Building the Kantorovich potential of four electrons on 13 sites of a square lattice

A finite lattice model has four electrons, at most one per site. The sites are A (1,0), B (1,1), C (2,1), D (3,1), E (4,1), F (2,2), G (3,2), H (4,2), J (2,3), K (4,3), L (0,4), M (1,4), P (2,4):

    A
    B C D E
      F G H
      J   K
  L M P

The gate-screened pair energy 120(1/r − 1/√(r² + 36)) is rounded to w = 100, 65, 41, 35, 24, 22, 20, 16, 13, 13, 12, 11, 9 at squared distances r² = 1, 2, 4, 5, 8, 9, 10, 13, 16, 17, 18, 20, 25. The mean occupations are ρ = A 0.4, B 0.5, C 0.1, D 0.1, E 0.5, F 0.4, G 0.3, H 0.1, J 0.5, K 0.2, L 0.3, M 0.4, P 0.2. A plan is a mixture of configurations (lists of occupied sites) with these means, and V is the least mean repulsion of any plan. No quantum state with these occupations has less.

The pair energies are
    B   C   D   E   F   G   H   J   K  L   M   P
A 100  65  35  20  35  24  16  20  12 13  13  13
B     100  41  22  65  35  20  35  16 20  22  20
C         100  41 100  65  35  41  24 16  20  22
D             100  65 100  65  35  35 12  16  20
E                  35  65 100  24  41  9  12  16
F                     100  41 100  35 24  35  41
G                         100  65  65 16  24  35
H                              35 100 11  16  24
J                                  41 35  65 100
K                                     13  20  35
L                                        100  41
M                                            100

Given any potential u on the sites, call a configuration's repulsion minus its sum of u its net energy. If c is the lowest of the 715 net energies, averaging gives V ≥ c + Σ u_i ρ_i. Start from the Hartree potential Σ_{j≠i} w_ij ρ_j, rounded: u = A 117, B 143, C 212, D 196, E 108, F 201, G 193, H 175, J 173, K 122, L 106, M 135, P 166. The lowest is CHLP, with c = 149 − 212 − 175 − 106 − 166 = −510, so V ≥ −510 + 598.8 = 88.8.

If every lowest configuration has at most k electrons in a set S, but ρ(S) > k, raising u on S by δ gains δ(ρ(S) − k), until a fuller configuration ties. Each step scans many sets for an S with a large gain. It lists the configurations that are lowest, then one that ties with them soonest and its present net energy.
1. S = ABEJKLMP has ρ = 3 but gets 2 from CHLP. BDKP has 3 there, at 167 − 143 − 196 − 122 − 166 = −460, so δ = 50. Now u = (167, 193, 212, 196, 158, 201, 193, 175, 223, 172, 156, 185, 216), c = −610, V ≥ 138.8.
2. S = ABEFGM has ρ = 2.5 but gets at most 1 from BDKP, CHLP. AEFP has 3 there, at 160 − 167 − 158 − 201 − 216 = −582, so δ = 28/2 = 14. Now u = (181, 207, 212, 196, 172, 215, 207, 175, 223, 172, 156, 199, 216), c = −624, V ≥ 159.8.
3. S = CFGJ has ρ = 1.3 but gets at most 1 from AEFP, BDKM, BDKP. CEJM has 2 there, at 203 − 212 − 172 − 223 − 199 = −603, so δ = 21. Now u = (181, 207, 233, 196, 172, 236, 228, 175, 244, 172, 156, 199, 216), c = −645, V ≥ 166.1.
4. S = DFGHJKL has ρ = 1.9 but gets 1 from AEFP, CEJM. AGJM has 2 there, at 211 − 181 − 228 − 244 − 199 = −641, so δ = 4. Now u = (181, 207, 233, 200, 172, 240, 232, 179, 248, 176, 160, 199, 216), c = −649, V ≥ 169.7.
5. S = DEGHK has ρ = 1.2 but gets 1 from AEFP, AGJM, CEJM. BEGP has 2 there, at 193 − 207 − 172 − 232 − 216 = −634, so δ = 15. Now u = (181, 207, 233, 215, 187, 240, 247, 194, 248, 191, 160, 199, 216), c = −664, V ≥ 172.7.
6. S = BFHJK has ρ = 1.7 but gets 1 from AEFP, AGJM, BEGP, CEJM. BDKM has 2 there, at 150 − 207 − 215 − 191 − 199 = −662, so δ = 2. Now u = (181, 209, 233, 215, 187, 242, 247, 196, 250, 193, 160, 199, 216), c = −666, V ≥ 174.1.
7. S = BFJ has ρ = 1.4 but gets 1 from AEFP, AGJM, BDKM, BDKP, BEGP, BGKM, CEJM, CHJL, CHJM, CJKL. BEJM has 2 there, at 180 − 209 − 187 − 250 − 199 = −665, so δ = 1. Now u = (181, 210, 233, 215, 187, 243, 247, 196, 251, 193, 160, 199, 216), c = −667, V ≥ 174.5.
8. S = DEFGHLM has ρ = 2.1 but gets at most 2 from AEFP, AGJM, BDKM, BDKP, BEGP, BEJM, BGKM, CEJM, CHJL, CHJM, CJKL. AFHM has 3 there, at 156 − 181 − 243 − 196 − 199 = −663, so δ = 4. Now u = (181, 210, 233, 219, 191, 247, 251, 200, 251, 193, 164, 203, 216), c = −675, V ≥ 174.9.
9. S = DEFGHJK has ρ = 2.1 but gets 2 from AEFP, AFHM, AGJM, BDKM, BEGM, BEGP, BEJM, BGKM, CEJM, CHJL, CHJM. BDJK has 3 there, at 203 − 210 − 219 − 251 − 193 = −670, so δ = 5. Now u = (181, 210, 233, 224, 196, 252, 256, 205, 256, 198, 164, 203, 216), c = −685, V ≥ 175.4.
10. S = BFL has ρ = 1.2 but gets at most 1 from AEFP, AFHM, AGJM, BDJK, BDKM, BEGM, BEGP, BEJM, BGKM, CEJM, CHJL, CHJM. BEJL has 2 there, at 145 − 210 − 196 − 256 − 164 = −681, so δ = 4. Now u = (181, 214, 233, 224, 196, 256, 256, 205, 256, 198, 168, 203, 216), c = −689, V ≥ 176.2.
11. S = FGJ has ρ = 1.2 but gets at most 1 from AEFP, AFHM, BDJK, BDKM, BEGM, BEGP, BEJL, BEJM, BGKM, CHJL. AGJL has 2 there, at 173 − 181 − 256 − 256 − 168 = −688, so δ = 1. Now u = (181, 214, 233, 224, 196, 257, 257, 205, 257, 198, 168, 203, 216), c = −690, V ≥ 176.4.

No set is short now, yet the lowest configurations still can't be mixed into ρ. Maximizing over all potentials at once, a linear program, gives u = (169, 208, 229, 225, 197, 266, 258, 204, 258, 198, 168, 203, 214), c = −686 and V ≥ 176.7. Its lowest configurations do yield a plan, which attains that bound:
probability | configuration | repulsion | sum of u
0.2 | AEFP | 20 + 35 + 13 + 35 + 16 + 41 = 160 | 846
0.2 | BGJL | 35 + 35 + 20 + 65 + 16 + 35 = 206 | 892
0.1 | AFHM | 35 + 16 + 13 + 41 + 35 + 16 = 156 | 842
0.1 | AFKM | 35 + 12 + 13 + 35 + 35 + 20 = 150 | 836
0.1 | BDJK | 41 + 35 + 16 + 35 + 35 + 41 = 203 | 889
0.1 | BEGM | 22 + 35 + 22 + 65 + 12 + 24 = 180 | 866
0.1 | BEJM | 22 + 35 + 22 + 24 + 12 + 65 = 180 | 866
0.1 | CEJL | 41 + 41 + 16 + 24 + 9 + 35 = 166 | 852
Hence V = 0.2·160 + 0.2·206 + 0.1·156 + 0.1·150 + 0.1·203 + 0.1·180 + 0.1·180 + 0.1·166 = 176.7, which is 122.57 below the mean field, Σ_{i<j} w_ij ρ_i ρ_j = 299.27. Relative to that 122.57, the gap was 72% initially, 8.6% after step 3, 2.1% after step 6, 1.1% after step 9 and 0.24% after step 11.

Other starting points would have given:
trial potential | u, rounded | lowest | V ≥ | gap
zero | 0, 0, 0, 0, 0, 0, 0, 0, 0, 0, 0, 0, 0 | AEKL | 108 | 56%
the Fermi–Amaldi potential, 3/4 of Σ_{j≠i} w_ij ρ_j | 88, 107, 159, 147, 81, 151, 145, 131, 130, 92, 80, 101, 125 | CHLP | 103.6 | 60%
the potential of ρ less the one unit of charge nearest the site (its own first) | 60, 93, 122, 106, 68, 141, 127, 85, 123, 76, 55, 79, 86 | CHJL | 160.3 | 13%